Which orbitals give the best lower bound from a few operators: 6 electrons in 5 orbitals of the molecule COC#C[SiH3]

The molecule C₃H₆OSi (SMILES COC#C[SiH3], with its heavy atoms numbered from the left). Bond lengths in Å: C3–C4 1.21; C4–Si 1.84. We keep 6 electrons in 5 delocalized RHF/6-31G orbitals, named by their main parts, and freeze the other 40. Filled in the mean field: 1 = σ(C4–Si), 2 = p(O) + π(C3–C4), 3 = p(O) − π(C3–C4). Empty: 4 = π*(C3–C4), 5 = σ*(C4–Si).

Let a_p and b_p remove an up and a down electron from orbital p, and E_pq = a_p†a_q + b_p†b_q. Then H = Σ h_pq E_pq + ½ Σ (pq|rs) (E_pq E_rs − δ_qr E_ps) is defined by these rounded integrals, with h_pq = h_qp and (pq|rs) = (qp|rs) = (rs|pq). Any others are set to zero. That can drop small repulsion integrals, apart from their mean field, which we add to h. With that and the rounding, this H is only a model of the active space. Energies are in millihartree.
h11 = −2362, h22 = −2232, h33 = −2116, h44 = −1843, h55 = −1353, h15 = −321, h23 = 37, h24 = 9, h34 = −75
(11|11) = 609, (11|22) = 195, (11|33) = 368, (11|44) = 389, (11|55) = 473, (22|22) = 617, (22|33) = 355, (22|44) = 363, (22|55) = 164, (33|33) = 422, (33|44) = 446, (33|55) = 294, (44|44) = 515, (44|55) = 308, (55|55) = 427
(12|12) = 2, (13|13) = 29, (14|14) = 35, (15|15) = 104, (23|23) = 97, (24|24) = 52, (34|34) = 122, (35|35) = 10, (45|45) = 15
(11|15) = 104, (11|23) = −68, (11|24) = −13, (11|34) = 125, (22|15) = 31, (22|23) = 129, (22|24) = −42, (22|34) = −107, (33|15) = 84, (33|23) = −36, (33|24) = 7, (33|34) = 21, (44|15) = 97, (44|23) = −62, (44|24) = 40, (44|34) = −3, (55|15) = 50, (55|23) = −51, (55|24) = −10, (55|34) = 94
(12|13) = −7, (12|14) = −6, (12|35) = −3, (12|45) = −4, (13|14) = 30, (13|25) = −3, (13|35) = 13, (13|45) = 17, (14|25) = −3, (14|35) = 15, (14|45) = 21, (15|23) = −21, (15|24) = −6, (15|34) = 44, (23|24) = −49, (23|34) = −37, (24|34) = −31, (25|35) = −2, (25|45) = −3, (35|45) = 12

E₀ is the lowest energy of this finite-basis H for 6 electrons with total spin 0. ⟨H⟩ is linear in the moments γ_pq = ⟨E_pq⟩ and Γ(pq|rs) = ⟨E_pq E_rs⟩ − δ_qr γ_ps, the spin-free one- and two-electron reduced density matrices (RDMs). As H is real, we can take the state to be real, with γ_pq = γ_qp and Γ(pq|rs) = Γ(rs|pq) = Γ(qp|sr). Minimizing ⟨H⟩ over all values of the moments that meet a chosen set of necessary conditions is a semidefinite program, and gives a lower bound (the variational 2-RDM method, or bootstrap).

Our operators are the excitations E_pq, the triplet excitations M_pq = √6 b_p†a_q, the singlet pairs S_pq = b_q a_p + b_p a_q, the triplet pairs T_pq = √6 a_q a_p, the hole pairs S† and T†, and c_p = √2 a_p and c†. The square roots only clear fractions. Averaging a state over all directions of its spin leaves γ and Γ unchanged, so we always do so, for trial states too. Then γ and Γ determine the averages of our operators' products. Normal ordering gives
⟨M_pq†M_rs⟩ = 3δ_pr γ_qs − Γ(qp|rs) − 2Γ(qs|rp)
⟨S_pq†S_rs⟩ = Γ(pr|qs) + Γ(ps|qr)
For holes, add 2δ_pq w_rs + 2δ_rs w_pq − δ_ps w_rq − δ_rq w_ps to each Γ(pq|rs), where w = δ − γ.

The N-representability conditions that we impose are:
- Sum rules, two for the number of electrons and one for the total spin: Σ γ_pp = 6, Σ_r Γ(pq|rr) = 5γ_pq and Σ_r Γ(pr|rq) = −γ_pq.
- Box bounds: 0 ≤ γ_pp ≤ 2, 0 ≤ Γ(pp|qq) ≤ 4, and any other γ is within ±1 and Γ within ±2.
- ⟨A†A⟩ ≥ 0 for each single operator A above.
- The square O†O has ⟨O†O⟩ ≥ 0 for every real combination O of the operators in a chosen basis, so that their moment matrix ⟨A†B⟩ is positive semidefinite. It has a block for each type of operator, and the constant 1 counts as type E. Complete blocks give the P (S, T), Q (S†, T†) and G (E, M) conditions.

This H is small enough to diagonalize, so we do that first. To make a trial state, we take the main kets of the exact lowest state, and optimize and round their amplitudes. This trial state, which we don't normalize, gives an upper bound. In its kets, pq creates the singlet pair a_p†b_q† + a_q†b_p†, and pp creates a_p†b_p†.
ψ = 200|11 22 33⟩ − 28|11 22 44⟩ − 14|22 33 55⟩ − 7|11 23 44⟩ − 6|11 33 44⟩ + 4|13 22 45⟩ − 4|22 33 44⟩ − 2|11 22 34⟩ − 2|15 22 34⟩ + 2|22 44 55⟩ + |11 24 33⟩ − |12 33 45⟩
Its energy is U ≈ −8389.204, and its correlation energy, counted from its first ket, is 33. The orbitals hold 1.99, 2.00, 1.96, 0.05 and 0.01 electrons, each rounded separately. By the gap we mean U minus the lower bound, and by a gain or loss a rise or fall of the lower bound. We also solve with complete blocks beforehand, and use that bound and E₀ to judge our progress and decide when to stop.

We start with these operators in the basis:
Complete blocks: E, T†
The bound is then −8421.6.

A complete block is the same condition in any orbitals, but a few operators are not, and nor are the box bounds. We add up to 11 operators in these orbitals, and then start again in atom-centred orbitals that span the same space. To set that budget, we made a first run in each set of orbitals, not shown here. Each could go past 8 operators while its gap was still large, but had to stop once it had 20 or more. They added 11 and 12 respectively. We took the smallest number, but at least 8. At each step we look for single operators or small groups that would rule out the current minimizer, and shortlist them, mainly by cheap estimates that use ψ. We try each candidate by solving again, and keep the one that raises the bound most per operator. Those that we show or work through are picked afterwards: the winner, and a sample that favours large gains and violations. Choices are made before rounding, and ties or very near ties are broken arbitrarily. Gains, losses and computed bounds follow from the rounded gaps, so a very small gain or loss shows as zero. Moments, matrix entries, weights and other diagnostics are each rounded from unrounded values, so they can disagree in the last digits, or show as zero when small. Numbers are computed in floating point unless they are called proved. Proved bounds are rounded outwards, and the windows between them come from the printed numbers, as do percentages. By the minimizer we mean the optimal moments, taken near their analytic centre if they aren't unique.

In tables, O combines the new operators, and perhaps some already in the basis, so that its square has a negative average at the minimizer.

Steps 1 to 3, showing only what we keep:
step | gap | add | O | ⟨O†O⟩ | in ψ | gain
1 | 32.4 | S33, S44 | S44 + 0.2 S33 | −0.24 | 0.029 | 10.5
2 | 21.88 | S11, S55 | S55 + 0.2 S11 | −0.11 | 0.067 | 7.54
3 | 14.34 | S22 | S44 + 0.2 S33 + 0.1 S22 | −0.031 | 0.046 | 1.94

The dual solution is a certificate: it writes ⟨H⟩ as the bound plus nonnegative terms, such as weighted squares. A term's slack is its value in ψ, so the slacks add up to the gap and show where the bound, or ψ, falls short. In a tight certificate, an operator's square can therefore have a large weight only if the operator nearly annihilates ψ. A certificate's split into squares isn't unique, so squares that we quote in different places can come from different splits. If a square averages to −v at the minimizer, forcing it up to zero should raise the bound by about kv²/2, where k is its stiffness. A new operator often gains more than that, since it allows other squares too. One extra solve gives the stiffness of every square: 1/k = gᵀ(∇²Φ)⁻¹g, where g is the gradient of that average with respect to the independent moments, and Φ = −μ Σ log det is the interior-point solver's barrier, summed over the blocks and scalar inequalities, at the central path's point with μ = gap/200.

Step 4. The gap is 12.40. We try 22 candidates, and show 7.
Slack in each block or other part of the certificate, leaving out any that rounds to zero: single operators 0.8, E 9.4, S 1.9, T† 0.3.
Terms with most slack, taking at most one from each block: the square of E45 − 0.37 E13 − 0.23 E14 − 0.16 E54 + … with weight 127 has 2.5; the square of S44 + 0.53 S55 + 0.15 S33 + 0.1 S11 + … with weight 63 has 1.4.
The off-diagonal moments that lower the minimizer's energy most, relative to ψ, are Γ(15|15) = −0.21 (−0.14 in ψ; coefficient 104 in ⟨H⟩, counting every term with this moment), Γ(22|34) = 0.000 (−0.033 in ψ; coefficient −214 in ⟨H⟩), Γ(15|34) = −0.14 (−0.08 in ψ; coefficient 88 in ⟨H⟩) and Γ(15|33) = −0.026 (0.001 in ψ; coefficient 168 in ⟨H⟩).
add | lowest eigenvector of the enlarged matrix | eigenvalue −v | eigenvector's square in ψ | k | kv²/2 | gain
M15, M34, M43, M51 | 0.8 M15 + 0.6 M34 − 0.1 M43 − 0.1 M51 | −0.16 | 0.031 | 190 | 2.4 | 4.63
S13, S45 | S45 + 0.1 S13 | −0.035 | 0.014 | 2200 | 1.3 | 1.65
S11†, S33† | 0.9 S11† + 0.4 S33† | −0.027 | 0.040 | 460 | 0.17 | 0.26
S11†, S33†, S44† | 0.7 S11† + 0.7 S33† + 0.1 S44† | −0.081 | 0.012 | 210 | 0.69 | 0.67
S11†, S55† | S11† + 0.1 S55† | −0.043 | 0.0062 | 2900 | 2.7 | 1.75
S14†, S35† | 0.9 S14† − 0.5 S35† | −0.014 | 0.022 | 1700 | 0.17 | 0.19
S22†, S44† | S22† + 0.07 S44† | −0.019 | 0.0062 | 2800 | 0.51 | 0.58
We keep M15, M34, M43 and M51. To see why M15 and M51 go together, note that M15|22 33 55⟩ = −M51|11 22 33⟩. These kets have amplitudes −14 and 200 in ψ, so they cancel in M15 − 0.07 M51. Its square averages to 0.0026 in ψ, against 0.032 for M15 alone. The new certificate has M51 in the square of M15 + 0.31 M34 − 0.09 M51 − 0.07 M43, with weight 70, and its cross terms with M51 supply 39 of the coefficient 104 of Γ(15|15) in ⟨H⟩.

Step 5. The gap is 7.77. We try 22 candidates, and show 7.
Slack by part: single operators 0.6, E 5.2, M 0.2, S 1.5, T† 0.3.
Terms with most slack: the square of S44 + 0.18 S55 + 0.16 S33 + 0.07 S11 + … with weight 67 has 1.5; the square of E24 − 0.75 E34 − 0.5 E11 + 1.19 + … with weight 159 has 1.4.
(a) The minimizer has Γ(24|24) = −0.14 (−0.06 in ψ; coefficient 52 in ⟨H⟩) and Γ(22|22) = 1.984 (1.993 in ψ). For A = S22† and B = S44†,
⟨A†A⟩ = 4 − 4γ22 + 2Γ(22|22) = 0
⟨A†B⟩ = 2Γ(24|24) = −0.28, ⟨B†B⟩ = 4 − 4γ44 + 2Γ(44|44) = 3.86
So O = A + 0.1B has ⟨O†O⟩ = −0.017, against 0.019 in ψ.
Adding S22† and S44† would give the enlarged matrix the lowest eigenvalue −0.020, whose eigenvector's square has stiffness 4100, which suggests a gain of 0.82. They gain 0.73.
(b) The minimizer has Γ(24|24) = −0.14 (−0.06 in ψ; coefficient 52 in ⟨H⟩) and Γ(34|34) = −0.298 (−0.273 in ψ; coefficient 122 in ⟨H⟩). For A = S44, B = S33, C = S23 and D = S22,
⟨A†A⟩ = 2Γ(44|44) = 0.1224
⟨A†B⟩ = 2Γ(34|34) = −0.597, ⟨B†B⟩ = 2Γ(33|33) = 3.88
⟨A†C⟩ = 2Γ(24|34) = 0.195, ⟨B†C⟩ = 2Γ(23|33) = 0.03, ⟨C†C⟩ = Γ(22|33) + Γ(23|32) = 1.93
⟨A†D⟩ = 2Γ(24|24) = −0.276, ⟨B†D⟩ = 2Γ(23|23) = −0.01, ⟨C†D⟩ = 2Γ(22|23) = 0.02, ⟨D†D⟩ = 2Γ(22|22) = 3.97
So O = A + 0.15B − 0.1C + 0.07D has ⟨O†O⟩ = −0.010, against 0.011 in ψ.
Adding S23 would give eigenvalue −0.025 and stiffness 990, so we expect 0.31. It gains 1.01.
Gains from other candidates: M24 → 0.34; M24 and M42 → 1.13; S22† and S23† → 0.15; S22† and S55† → 0.08; S23† and S44† → 0.21.
We keep S23, which takes a singlet pair from p(O) + π(C3–C4) and p(O) − π(C3–C4).

Step 6. The gap is 6.76. We try 12 candidates, and show 5.
(a) The minimizer has Γ(22|44) = 0.121 (0.089 in ψ). For A = M24 and B = M43,
⟨A†A⟩ = 3γ44 − 2Γ(22|44) − Γ(24|42) = 0
⟨A†B⟩ = −3Γ(24|34) = −0.17, ⟨B†B⟩ = 3γ33 − 2Γ(33|44) − Γ(34|43) = 5.81
So O = A + 0.03B has ⟨O†O⟩ = −0.0050, against 0.0056 in ψ.
Adding M24 would give eigenvalue −0.013 and stiffness 420, so we expect 0.04. It gains 0.07.
(b) The minimizer has Γ(35|45) = −0.014 (0.000 in ψ; coefficient 24 in ⟨H⟩), Γ(34|44) = 0.021 (0.003 in ψ; coefficient −6 in ⟨H⟩), Γ(33|44) = 0.013, Γ(34|43) = −0.007, Γ(44|44) = 0.06, Γ(45|45) = 0.009 and Γ(55|55) = 0.019. For O = S34 + 0.6 S55 − 0.3 S44,
⟨O†O⟩ = [Γ(33|44) + Γ(34|43)] + 0.72Γ(55|55) + 0.18Γ(44|44) + 2.4Γ(35|45) − 1.2Γ(34|44) − 0.72Γ(45|45) = 0.006 + 0.014 + 0.011 − 0.034 − 0.025 − 0.006 = −0.034, against 0.018 in ψ.
Adding S34 would give eigenvalue −0.043 and stiffness 560, so we expect 0.52. It gains 0.68.
(c) The minimizer has Γ(44|44) = 0.064 (0.045 in ψ), γ33 = 1.94, γ34 = 0.000, γ44 = 0.064 and Γ(34|34) = −0.30. For O = M44 + 0.7 M34 − 0.1 M43,
⟨O†O⟩ = [3γ44 − 3Γ(44|44)] + 0.49[3γ44 − 2Γ(33|44) − Γ(34|43)] + 0.01[3γ33 − 2Γ(33|44) − Γ(34|43)] − 4.2Γ(34|44) − 0.2[3γ34 − 3Γ(34|44)] + 0.42Γ(34|34) = 0.000 + 0.085 + 0.058 − 0.088 + 0.013 − 0.126 = −0.058, against 0.013 in ψ.
Adding M44 would give eigenvalue −0.041 and stiffness 560, so we expect 0.47. It gains 0.49.
Gains from other candidates: S15 → 0.13; S24 → 0.06.
We keep S34, which takes a singlet pair from p(O) − π(C3–C4) and π*(C3–C4). Since S34 takes an electron from the nearly empty π*(C3–C4), it nearly annihilates ψ, and its square averages to only 0.0085 there. The new certificate has S34 in the square of S44 − 0.37 S55 − 0.33 S34 + 0.15 S33 + …, with weight 40, and its cross terms with S34 supply 19 of the coefficient 24 of Γ(35|45) in ⟨H⟩.

With 11 operators added, the bound is −8395.28 and the gap is 6.08.

The sum-of-squares certificate for the conditions that we chose, rounded to rational numbers and verified in exact arithmetic, proves E₀ ≥ −8395.29. These are some of its main squares:
weight | operator | slack
398 | E11 + 0.9 E55 + 0.53 E44 − 2.97 + … | 0.8
285 | E15 − 0.15 E55 + 0.14 E34 − 0.1 + … | 0.5
93 | S44 + 0.16 S33 − 0.14 S34 + 0.13 S55 + … | 0.8
The sum E11 + E55 counts the electrons in σ(C4–Si) and σ*(C4–Si) together, and that number fluctuates much less than its parts: its variance is 0.0016 in ψ, against 0.024 for E11 alone.
Since E15 takes an electron from the nearly empty σ*(C4–Si), it nearly annihilates ψ, and its square averages to only 0.013 there.
Note that S44|11 22 44⟩ = S33|11 22 33⟩. These kets have amplitudes −28 and 200 in ψ, so they cancel in S44 + 0.14 S33. Its square averages to 0.015 in ψ, against 0.091 for S44 alone.

With the trial state, we have proved −8395.29 ≤ E₀ ≤ −8389.20, a window of 6.09, or 18% of ψ's correlation energy. Our earlier diagonalization gave E₀ ≈ −8389.44, so the lower bound is off by 5.85 and the upper by 0.24.

Now take atom-centred orbitals. In terms of the first set of orbitals χ, they are:
1 = sp(C4→Si) ≈ 0.81χ1 + 0.59χ5
2 = sp(Si→C4) ≈ 0.59χ1 − 0.81χ5
3 = p(O) ≈ 0.88χ2 + 0.42χ3 − 0.22χ4
4 = p(C3) ≈ 0.44χ2 − 0.53χ3 + 0.72χ4
5 = p(C4) ≈ 0.19χ2 − 0.73χ3 − 0.65χ4
The integrals are rounded afresh, so E₀ may change a little:
h11 = −2318, h22 = −1397, h33 = −2154, h44 = −1950, h55 = −2089, h12 = −379, h34 = −126, h35 = 1, h45 = −139
(11|11) = 783, (11|22) = 383, (11|33) = 179, (11|44) = 306, (11|55) = 604, (22|22) = 434, (22|33) = 130, (22|44) = 189, (22|55) = 310, (33|33) = 802, (33|44) = 351, (33|55) = 200, (44|44) = 651, (44|55) = 354, (55|55) = 621
(12|12) = 14, (14|14) = 4, (15|15) = 80, (25|25) = 6, (34|34) = 3, (45|45) = 6
(11|12) = 17, (11|34) = −6, (11|35) = 10, (11|45) = −23, (22|12) = 21, (22|34) = −2, (22|35) = 2, (22|45) = −5, (33|12) = 5, (33|34) = −9, (33|35) = 12, (33|45) = −11, (44|12) = 8, (44|34) = −2, (44|45) = −13, (55|12) = 10, (55|34) = −6, (55|35) = 9, (55|45) = −13
(13|15) = 3, (14|15) = −11, (15|24) = 2, (15|25) = 8

As before, we first diagonalize H, solve with complete blocks, and make a trial state:
ψ = 100|11 33 45⟩ + 83|12 33 45⟩ + 77|11 33 55⟩ + 69|11 33 44⟩ + 69|12 33 55⟩ + 49|12 33 44⟩ + 47|22 33 45⟩ + 44|22 33 55⟩ − 29|11 35 44⟩ + 25|11 34 55⟩ + 25|22 33 44⟩ − 24|12 35 44⟩ + 23|12 34 55⟩ + 15|22 34 55⟩ − 15|22 35 44⟩ + 5|15 24 33⟩ − 5|33 44 55⟩ + 4|11 44 55⟩ + 4|12 44 55⟩ + 3|22 44 55⟩
Its energy is U ≈ −8383.527, and its correlation energy, counted from the determinant of its most occupied natural orbitals, is 33. The orbitals hold 1.30, 0.70, 1.90, 0.97 and 1.13 electrons.

With the same starting basis, the bound is −8427.3.

Step 1. The gap is 43.8. We try 22 candidates, and show 9.
Terms with most slack: the square of E11 + 0.81 E55 − 0.37 E44 − 1.84 + … with weight 166 has 15.
Off the diagonal, the energy is lowered most by Γ(15|15) = −0.12 (−0.01 in ψ; coefficient 80 in ⟨H⟩), Γ(12|12) = 0.12 (0.37 in ψ; coefficient 14 in ⟨H⟩) and Γ(45|45) = −0.03 (0.31 in ψ; coefficient 6 in ⟨H⟩).
add | eigenvector | −v | in ψ | k | kv²/2 | gain
M11, M12 | 0.9 M12 − 0.4 M11 | −0.12 | 0.042 | 990 | 7.1 | 8.7
M12, M22 | 0.9 M12 + 0.4 M22 | −0.12 | 0.042 | 1000 | 7.2 | 8.1
M44, M45, M54 | 0.6 M54 + 0.6 M44 − 0.5 M45 | −0.57 | 0.18 | 54 | 8.8 | 18.1
M45, M54, M55 | 0.6 M54 − 0.6 M45 − 0.6 M55 | −0.54 | 0.21 | 53 | 7.7 | 15.8
S12, S22 | 0.9 S22 − 0.4 S12 | −0.081 | 0.026 | 2500 | 8.2 | 6.8
S44, S45, S55 | 0.6 S44 − 0.6 S45 + 0.6 S55 | −0.36 | 0.11 | 140 | 9.1 | 17.1
S11†, S12† | 0.9 S11† + 0.4 S12† | −0.082 | 0.028 | 2800 | 9.4 | 6.9
S44†, S45† | 0.8 S44† + 0.6 S45† | −0.026 | 0.019 | 3900 | 1.3 | 1.4
S45†, S55† | 0.9 S55† + 0.4 S45† | −0.093 | 0.019 | 2700 | 12 | 5.7
We keep M44, M45 and M54. The operator M44 + 1.1 M54 puts an electron into the bonding combination of p(C3) and p(C4), φ4 + 1.1φ5 (where φ_p is orbital p), which already holds 1.95 electrons. So its square averages to only 0.17 in ψ, against 1.9 for M44 alone. The new certificate has M44 in the square of M54 + 0.98 M44 − 0.44 M45, with weight 35, and its cross terms with M44 supply −90 of the coefficient −278 of γ45 in ⟨H⟩.

Step 2. The gap is 25.67. We try 22 candidates, and show 8.
Terms with most slack: the square of E11 + 0.52 E55 − 0.49 E12 − 1.42 + … with weight 177 has 11.
(a) The minimizer has Γ(11|22) = 0.631 (0.52 in ψ), Γ(12|21) = 0.63 (0.52 in ψ; coefficient 14 in ⟨H⟩), γ22 = 0.715, Γ(12|22) = 0.288 and Γ(22|22) = 0.08. For O = M12 + 0.4 M22,
⟨O†O⟩ = [3γ22 − 2Γ(11|22) − Γ(12|21)] + 0.16[3γ22 − 3Γ(22|22)] − 2.4Γ(12|22) = 0.253 + 0.305 − 0.691 = −0.133, against 0.062 in ψ.
Adding M12 and M22 would give eigenvalue −0.15 and stiffness 590, so we expect 6.6. They gain 11.40, and separately they gain 0.69 and 0.02.
(b) The minimizer has Γ(22|22) = 0.085 (0.18 in ψ). For O = S22 − 0.4 S12,
⟨O†O⟩ = 2Γ(22|22) + 0.16[Γ(11|22) + Γ(12|21)] − 1.6Γ(12|22) = 0.170 + 0.202 − 0.461 = −0.089, against 0.040 in ψ.
Adding S12 and S22 would give eigenvalue −0.078 and stiffness 2600, so we expect 7.9. They gain 5.79.
Gains from other candidates: M11 and M12 → 9.98; M11, M12 and M21 → 15.18; M12, M21 and M22 → 15.68; S11† and S12† → 6.49; S11†, S12† and S22† → 12.94; S11†, S12† and S55† → 8.34.
We keep M12 and M22. The operator M22 + 1.4 M12 puts an electron into the bonding combination of sp(Si→C4) and sp(C4→Si), φ2 + 1.4φ1, which already holds 1.99 electrons. So its square averages to only 0.055 in ψ, against 1.6 for M22 alone. The new certificate has M22 in the square of M12 + 0.53 M22 − 0.19 M45 + 0.18 M44 + …, with weight 91.

Step 3. The gap is 14.27. We try 22 candidates, and show 7.
Terms with most slack: the square of E15 − 0.67 E14 + 0.64 E25 + 0.4 E51 + … with weight 70 has 3.8; the square of M12 + 0.53 M22 + 0.44 M44 + 0.35 M54 + … with weight 76 has 1.5.
(a) The minimizer has Γ(12|12) = 0.282 (0.37 in ψ; coefficient 14 in ⟨H⟩), γ11 = 1.28, γ12 = 0.935, γ22 = 0.717, Γ(11|22) = 0.559, Γ(12|21) = 0.55, Γ(12|22) = 0.298 and Γ(22|22) = 0.157. For O = M22 + 0.7 M12 − 0.6 M21,
⟨O†O⟩ = [3γ22 − 3Γ(22|22)] + 0.49[3γ22 − 2Γ(11|22) − Γ(12|21)] + 0.36[3γ11 − 2Γ(11|22) − Γ(12|21)] − 4.2Γ(12|22) − 1.2[3γ12 − 3Γ(12|22)] + 2.52Γ(12|12) = 1.680 + 0.237 + 0.782 − 1.252 − 2.293 + 0.711 = −0.135, against 0.040 in ψ.
Adding M21 would give eigenvalue −0.076 and stiffness 800, so we expect 2.3. It gains 4.28.
(b) The minimizer has Γ(45|45) = 0.27 (0.31 in ψ; coefficient 6 in ⟨H⟩) and Γ(44|55) = 0.81 (0.78 in ψ). For A = M45, B = M54, C = M55 and D = M44,
⟨A†A⟩ = 3γ55 − 2Γ(44|55) − Γ(45|54) = 1.311
⟨A†B⟩ = −3Γ(45|45) = −0.810, ⟨B†B⟩ = 3γ44 − 2Γ(44|55) − Γ(45|54) = 0.846
⟨A†C⟩ = −3Γ(45|55) = −1.586, ⟨B†C⟩ = 3γ45 − 3Γ(45|55) = 1.082, ⟨C†C⟩ = 3γ55 − 3Γ(55|55) = 1.93
⟨A†D⟩ = 3γ45 − 3Γ(44|45) = 1.419, ⟨B†D⟩ = −3Γ(44|45) = −1.250, ⟨C†D⟩ = −Γ(44|55) − 2Γ(45|54) = −1.743, ⟨D†D⟩ = 3γ44 − 3Γ(44|44) = 1.94
So O = A − 0.8B + 0.7C − 0.6D has ⟨O†O⟩ = −0.078, against 0.025 in ψ.
Adding M55 would give eigenvalue −0.036 and stiffness 1100, so we expect 0.71. It gains 0.97.
Gains from other candidates: M11 → 0.29; S11, S12 and S22 → 2.42; S12, S22 and S55 → 0.69; S11†, S12† and S22† → 4.33; S12† and S22† → 0.24.
We keep M21, which moves an electron from sp(C4→Si) to sp(Si→C4) and flips its spin. The operator M21 − 1.4 M22 takes an electron from the antibonding combination of sp(C4→Si) and sp(Si→C4), φ1 − 1.4φ2, which holds only 0.013 electrons. So its square averages to only 0.066 in ψ, against 2.3 for M21 alone. The new certificate has M21 in the square of M22 + 0.9 M12 − 0.43 M21 + 0.38 M44 + …, with weight 53, and its cross terms with M21 supply −136 of the coefficient −758 of γ12 in ⟨H⟩.

Step 4. The gap is 9.99. We try 22 candidates, and show 10.
Terms with most slack: the square of E15 + 0.59 E25 − 0.5 E14 + 0.25 E51 + … with weight 102 has 3.7; the square of M54 + 0.98 M44 + 0.64 M22 + 0.48 M12 + … with weight 32 has 1.0.
Off the diagonal, the energy is lowered most by Γ(15|15) = −0.11 (−0.01 in ψ; coefficient 80 in ⟨H⟩), γ34 = 0.331 (0.314 in ψ; coefficient −252 in ⟨H⟩), Γ(14|15) = 0.05 (0.01 in ψ; coefficient −22 in ⟨H⟩) and Γ(25|25) = −0.10 (0.00 in ψ; coefficient 6 in ⟨H⟩).
add | eigenvector | −v | in ψ | k | kv²/2 | gain
M33 | 0.6 M44 − 0.5 M45 + 0.4 M54 + 0.3 M33 + … | −0.021 | 0.0061 | 3600 | 0.79 | 1.02
M34 | 0.7 M34 + 0.6 M44 + 0.3 M54 − 0.2 M45 + … | −0.013 | 0.010 | 1200 | 0.10 | 0.26
M35 | 0.7 M35 + 0.4 M12 − 0.4 M54 + 0.3 M45 + … | −0.0056 | 0.012 | 970 | 0.02 | 0.03
M43 | 0.7 M44 − 0.6 M45 + 0.3 M54 − 0.2 M43 + … | −0.030 | 0.0074 | 1500 | 0.68 | 1.08
M43, M53 | 0.6 M44 + 0.5 M54 − 0.4 M45 − 0.3 M43 + … | −0.048 | 0.0079 | 1500 | 1.7 | 2.20
M55 | 0.7 M45 + 0.5 M55 − 0.4 M54 − 0.3 M44 + … | −0.036 | 0.0074 | 980 | 0.64 | 0.80
S11†, S12† | 0.9 S11† + 0.5 S12† | −0.015 | 0.0029 | 4500 | 0.51 | 0.44
S11†, S12†, S44† | 0.8 S11† + 0.5 S12† + 0.2 S44† | −0.069 | 0.042 | 480 | 1.1 | 1.88
S11†, S12†, S55† | 0.8 S11† + 0.4 S12† + 0.3 S55† | −0.086 | 0.047 | 520 | 1.9 | 2.65
S44†, S45† | 0.8 S44† + 0.6 S45† | −0.015 | 0.0026 | 3000 | 0.34 | 0.32
We keep M43 and M53. The operator M43 + 1.1 M53 puts an electron into the bonding combination of p(C3) and p(C4), φ4 + 1.1φ5, which already holds 1.95 electrons. So its square averages to only 0.30 in ψ, against 3.0 for M43 alone. The new certificate has M43 in the square of M44 + 0.91 M54 + 0.54 M22 − 0.32 M43 − 0.27 M53 + …, with weight 31, and its cross terms with M43 supply −58 of the coefficient −252 of γ34 in ⟨H⟩.

Step 5. The gap is 7.79. We try 22 candidates, and show 12.
(a) The minimizer has Γ(25|25) = −0.10 (0.00 in ψ; coefficient 6 in ⟨H⟩). For A = S12†, B = S22† and C = S55†,
⟨A†A⟩ = 2 − γ11 − γ22 + Γ(11|22) + Γ(12|21) = 1.065
⟨A†B⟩ = −2γ12 + 2Γ(12|22) = −1.271, ⟨B†B⟩ = 4 − 4γ22 + 2Γ(22|22) = 1.52
⟨A†C⟩ = 2Γ(15|25) = 0.00, ⟨B†C⟩ = 2Γ(25|25) = −0.21, ⟨C†C⟩ = 4 − 4γ55 + 2Γ(55|55) = 0.46
So O = A + 0.9B + 0.4C has ⟨O†O⟩ = −0.069, against 0.081 in ψ.
Adding S12†, S22† and S55† would give eigenvalue −0.036 and stiffness 1500, so we expect 1.0. They gain 1.83.
(b) The minimizer has Γ(15|15) = −0.10 (−0.01 in ψ; coefficient 80 in ⟨H⟩). For A = S11†, B = S12† and C = S55†,
⟨A†A⟩ = 4 − 4γ11 + 2Γ(11|11) = 0.33
⟨A†B⟩ = −2γ12 + 2Γ(11|12) = −0.61, ⟨B†B⟩ = 2 − γ11 − γ22 + Γ(11|22) + Γ(12|21) = 1.06
⟨A†C⟩ = 2Γ(15|15) = −0.21, ⟨B†C⟩ = 2Γ(15|25) = 0.00, ⟨C†C⟩ = 4 − 4γ55 + 2Γ(55|55) = 0.46
So O = A + 0.5B + 0.4C has ⟨O†O⟩ = −0.11, against 0.070 in ψ.
Adding S11†, S12† and S55† would give eigenvalue −0.073 and stiffness 600, so we expect 1.6. They gain 2.28.
Gains from other candidates: M11 → 0.29; M15, M25 and M52 → 0.14; M33 → 0.13; M34 → 0.29; M55 → 0.18; S12, S22 and S55 → 0.71; S11†, S12† and S44† → 1.50; S11† and S33† → 0.04; S33† and S34† → 0.43; S33† and S44† → 0.26.
We keep S11†, S12† and S55†. The operator S12† + 1.4 S11† puts an electron into the bonding combination of sp(Si→C4) and sp(C4→Si), φ2 + 1.4φ1, which already holds 1.99 electrons. So its square averages to only 0.036 in ψ, against 1.0 for S12† alone. The new certificate has S12† in the square of S11† + 0.55 S12† + 0.21 S55†, with weight 55, and its cross terms with S12† supply −122 of the coefficient −758 of γ12 in ⟨H⟩.

With 11 operators added, the bound is −8389.04 and the gap is 5.51.

The sum-of-squares certificate for the conditions that we chose, rounded to rational numbers and verified in exact arithmetic, proves E₀ ≥ −8389.04. These are some of its main squares:
weight | operator | slack
348 | E22 + 0.38 E11 + 0.37 E12 − 1.49 + … | 0.3
218 | E55 + 0.65 E11 − 0.37 E54 − 1.82 + … | 0.3
53 | M22 + 0.64 M12 − 0.54 M21 + 0.34 M44 + … | 0.2

With the trial state, we have proved −8389.04 ≤ E₀ ≤ −8383.52, a window of 5.52, or 17% of ψ's correlation energy. Our earlier diagonalization gave E₀ ≈ −8383.78, so the lower bound is off by 5.26 and the upper by 0.26.

Each set of orbitals has its own trial state, and complete blocks would leave them gaps of 1.693 and 1.768. So to compare them, we give how far each gap is above that:
operators added, at most | delocalized orbitals | atom-centred orbitals
0 | 30.7 | 42.0
2 | 20.19 | 42.0
4 | 12.65 | 23.90
7 | 10.71 | 8.22
9 | 6.08 | 6.02
11 | 4.39 | 3.74